How much frustration a ferromagnet on the J₁–J₂ body-centred cubic lattice survives, J = (−1, J₂)

Spins 1/2 sit on the infinite J₁–J₂ body-centred cubic lattice. Its 3D cell has one site (A), and A(1,0,0) is A shifted by (1,0,0) cells. Each cell's seven bonds form two symmetry classes:
class 1, J₁ = −1: A–A(1,0,0), A–A(0,1,0), A–A(0,0,1), A–A(1,1,1) (first neighbours, making a connected net)
class 2, J₂ > 0: A–A(1,1,0), A–A(1,0,1), A–A(0,1,1) (second neighbours, making separate nets)
H = Σ J Sᵢ·Sⱼ counts each bond once, with ħ = 1. Bound J₂*, the largest J₂ at which the fully polarized state is a ground state.

Bounds, including the single magnon's threshold, are rounded outwards (lower ones down, upper ones up), and a tiny safety margin can shift even round values. Gaps and percentages come from the printed bounds, but the figure after “at least” is the exact difference, rounded down.

Let p₁, p₂ average the singlet projector Π = 1/4 − S·S by class. A cell's energy exceeds the polarized state's by 4p₁ − 3J₂p₂. Three spins obey aΠ₁₂ + bΠ₂₃ ≥ Π₁₃/(1/a + 1/b) for a, b > 0, like conductances in series. The path A–A(1,1,1)–A(1,1,0) spans a class-2 bond. Sharing each ferromagnetic coupling among that path's symmetry copies gives 2/3 to each of its two class-1 bonds. So J₂* ≥ 1/(2 × 3/2) = 1/3.

To test magnons of long wavelength, tilt the spins by small angles proportional to u = 0 on A, growing by 0, 1 and 0 per cell along the axes. A bond's Π is then proportional to (Δu)², and by class Σ(Δu)² is 2 × 1² = 2 and 2 × 1² = 2. So J₂* ≤ 2/2 = 1.

Each of these optimized states lies below the polarized one for J₂ over its entry, by interval arithmetic.
state | J₂* ≤
one magnon, with Bloch phases (90°, 90°, 90°) per cell | 0.667
four unentangled spins, repeated by (1,1,2) (1,−1,0) (0,1,−1), with p₂ = 0.50 | 0.667
one 16-site cluster, repeated by (2,2,0) (2,0,2) (0,2,2), with p₂ = 0.52 | 0.621
one 16-site cluster joined by four 4-site gates, repeated by (2,2,0) (2,0,2) (0,2,2), with p₂ = 0.54 | 0.606
A search for compact bound states of two, three or four magnons found none that beats one magnon.

Spread the coefficients of 4p₁ − 3J₂p₂ over a cluster to make an operator W, perhaps with added terms whose weights cancel over equivalent places. If W ≥ 0, then summing its symmetry copies shows that no state lies below the polarized one, so J₂* ≥ J₂. Here are six of 48 clusters tried with tuned weights, each the best trade-off of bound and simplicity in its size range, except III, picked as a weaker contrast:
I, a triangle with two of its 25 neighbours: A, A(1,0,0), A(0,0,−1), A(1,1,0), A(0,−1,−1)
II, a triangle with five of its 25 neighbours: A, A(1,0,0), A(0,0,−1), A(1,0,−1), A(1,1,0), A(0,−1,−1), A(0,−1,0), A(1,1,1)
III, A with eight of its 14 neighbours: A, A(1,0,0), A(−1,0,0), A(0,1,0), A(0,−1,0), A(0,0,1), A(0,0,−1), A(1,1,1), A(−1,−1,−1)
IV, a triangle with eight of its 25 neighbours: A, A(1,0,0), A(0,0,−1), A(1,1,0), A(0,−1,−1), A(1,0,1), A(−1,0,−1), A(0,1,0), A(0,−1,0), A(1,1,1), A(−1,−1,−1)
V, a triangle with ten of its 25 neighbours: A, A(1,0,0), A(0,0,−1), A(1,1,0), A(0,−1,−1), A(1,0,1), A(−1,0,−1), A(0,1,0), A(0,−1,0), A(1,1,1), A(−1,−1,−1), A(−1,−1,0), A(0,1,1)
VI, A with its 14 neighbours: A, A(1,1,0), A(−1,−1,0), A(1,0,1), A(−1,0,−1), A(0,1,1), A(0,−1,−1), A(1,0,0), A(−1,0,0), A(0,1,0), A(0,−1,0), A(0,0,1), A(0,0,−1), A(1,1,1), A(−1,−1,−1)
The table has the best J₂ at which a search by Newton's method certified each, to 0.001, with the number of free weights in brackets.
cluster | sites | equal weights | tuned weights | added pair terms | added four-site terms | gap relative to 0.606 | seconds
I | 5 | 0.399 | 0.416 (2) | none free | none free | 31% | 0.1
II | 8 | 0.427 | 0.465 (10) | 0.468 (14) | 0.488 (85) | 19% | 1
III | 9 | 0.333 | none free | none free | none free | 45% | 0.5
IV | 11 | 0.451 | 0.500 (9) | 0.501 (14) | not run | 17% | 3
V | 13 | 0.442 | 0.515 (11) | 0.518 (22) | not run | 15% | 14
VI | 15 | 0.476 | 0.532 (2) | 0.532 (3) | not run | 12% | 9

At J₂ = 0.53, number the sites of VI from 1 to 15 and share out these weights evenly:
Π, class 1, total 4: 2.2 over 1–8, 1–9, 1–10, 1–11, 1–12, 1–13, 1–14, 1–15; 1.8 over 2–8, 2–10, 2–13, 2–14, 3–9, 3–11, 3–12, 3–15, 4–8, 4–11, 4–12, 4–14, 5–9, 5–10, 5–13, 5–15, 6–9, 6–10, 6–12, 6–14, 7–8, 7–11, 7–13, 7–15
Π, class 2, total −1.59: −0.9 over 1–2, 1–3, 1–4, 1–5, 1–6, 1–7; −0.69 over 8–11, 8–13, 8–14, 9–10, 9–12, 9–15, 10–13, 10–14, 11–12, 11–15, 12–14, 13–15
Interval Cholesky factorization proves W ≥ 0.0029 outside the polarized multiplet, where it vanishes, so J₂* ≥ 0.53. The table's 0.532 comes from a separate certificate at that J₂, with the weights tuned to seven decimals.

The best lower bound is the table's entry for VI with tuned weights, whose certificate isn't printed. So 0.532 ≤ J₂* ≤ 0.606. Cluster VI closes 73% of the distance from 1/3 to 0.606. The softest single magnon found would put the threshold at 0.667, which the state of one 16-site cluster joined by four 4-site gates proves too high by at least 0.060.